A strict-correlation bound on the ground state of four electrons hopping on 10 sites of a face-centred cubic lattice

A finite lattice model has four spin-polarized electrons, at most one per site. With coordinates in units of 1/√2, the sites are A (2,1,0), B (2,0,1), C (1,1,1), D (2,2,1), E (0,1,2), F (2,1,2), G (1,2,2), H (2,0,3), J (1,1,3), K (0,2,3). The Coulomb pair energy 60/r is rounded to w = 60, 42, 35, 30, 27, 24, 23 at squared distances r² = 1, 2, 3, 4, 5, 6, 7. With n_i counting the particles on site i, the Hamiltonian is Ĥ = T + W, where W is the total repulsion and T hops with amplitude −t = −15 along the bonds AB, AC, AD, BC, BF, CD, CE, CF, CG, DF, DG, EG, EJ, EK, FG, FH, FJ, GJ, GK, HJ, JK. E₀ is its lowest eigenvalue.

Bounds are rounded outwards (lower ones down, upper ones up). Gaps come from the printed numbers.

The pair energies are
   B  C  D  E  F  G  H  J  K
A 60 60 60 30 42 35 27 27 23
B    60 42 35 60 35 42 35 24
C       60 60 60 60 35 42 35
D          35 60 60 30 35 30
E             42 60 35 60 60
F                60 60 60 35
G                   35 60 60
H                      60 30
J                         60

Upper bounds. Without hopping, the best configuration (list of occupied sites) is BDHK, with repulsion 42 + 42 + 24 + 30 + 30 + 30 = 198, so E₀ ≤ 198. A trial vector from diagonalizing 210 states gives E₀ ≤ 118.61, with ⟨n⟩ = A 0.51, B 0.44, C 0.19, D 0.56, E 0.22, F 0.16, G 0.25, H 0.83, J 0.19, K 0.66 (rounding makes them total 4.01). Gaps are relative to the 79.39 that hopping gains.

Lower bounds. For any potential u, Ĥ = (T + Σ u_i n_i) + (W − Σ u_i n_i). The first part describes free fermions, and is at least the sum of its lowest filled levels, which are rounded down here. The second is classical, and is at least its minimum over the 210 configurations.
1. Take u = 0. The filled levels sum to −69.20 − 33.88 − 16.77 − 4.17 = −124.02. The classical minimum is 198, at BDHK. So E₀ ≥ 73.98 (gap 56%).
2. Take the mean field of the trial occupations, Σ_{j≠i} w_ij ⟨n_j⟩, rounded and shifted: u = (23, 36, 76, 31, 50, 88, 68, 0, 71, 3). The filled levels sum to −21.44 − 3.93 − 2.99 + 29.57 = 1.21. The classical minimum is 261 − 232 = 29, at AEFJ. So E₀ ≥ 30.21 (gap 111%).
3. Maximize over u, which is Kohn–Sham theory with the strictly correlated functional, and round: u = (9, 18, 40, 19, 16, 47, 36, 4, 32, 0). The filled levels sum to −42.48 − 18.08 − 3.97 + 14.24 = −50.29. The classical minimum is 252 − 95 = 157, at ABGJ (tied with ACHK, AEFJ, AEGH, AFHK, BDEJ, BDHK, BDJK and CDHK). So E₀ ≥ 106.71 (gap 15%).

Before u is rounded, mixtures of the free ground states and of the classical minima share one density, A 0.49, B 0.46, C 0.19, D 0.51, E 0.26, F 0.18, G 0.26, H 0.78, J 0.22, K 0.65 (uncertified). The determinant of the filled levels is itself a trial state, with energy at most 120.8. The gap of 11.90 has two sources: the trial vector lies 1.56 above step 3's sum of levels and 10.34 above its classical minimum. Eight of the vector's likeliest configurations are
configuration | repulsion W | Σu | W − Σu above its minimum | probability
BDHK | 42 + 42 + 24 + 30 + 30 + 30 = 198 | 41 | 0 | 0.123
ADHK | 60 + 27 + 23 + 30 + 30 + 30 = 200 | 32 | 11 | 0.117
AGHK | 35 + 27 + 23 + 35 + 60 + 30 = 210 | 49 | 4 | 0.069
ADEH | 60 + 30 + 27 + 35 + 30 + 35 = 217 | 48 | 12 | 0.047
BDEH | 42 + 35 + 42 + 35 + 30 + 35 = 219 | 57 | 5 | 0.046
BGHK | 35 + 42 + 24 + 35 + 60 + 30 = 226 | 58 | 11 | 0.042
ACHK | 60 + 27 + 23 + 35 + 35 + 30 = 210 | 53 | 0 | 0.039
AFHK | 42 + 27 + 23 + 60 + 35 + 30 = 217 | 60 | 0 | 0.034

Changing the hopping, with u optimized anew and each gap relative to that hopping's gain:
t | E₀ ≥, with u = 0 | E₀ ≥, best u | E₀ ≤ | gap
1 | 189.7 | 196.55 | 197.13 | 67%
3 | 173.2 | 188.12 | 191.75 | 58%
10 | 115.3 | 142.96 | 153.40 | 23%
15 | 73.9 | 106.71 | 118.61 | 15%
30 | −50.0 | −10.00 | 3.52 | 7.0%
100 | −628.7 | −582.27 | −567.02 | 2.0%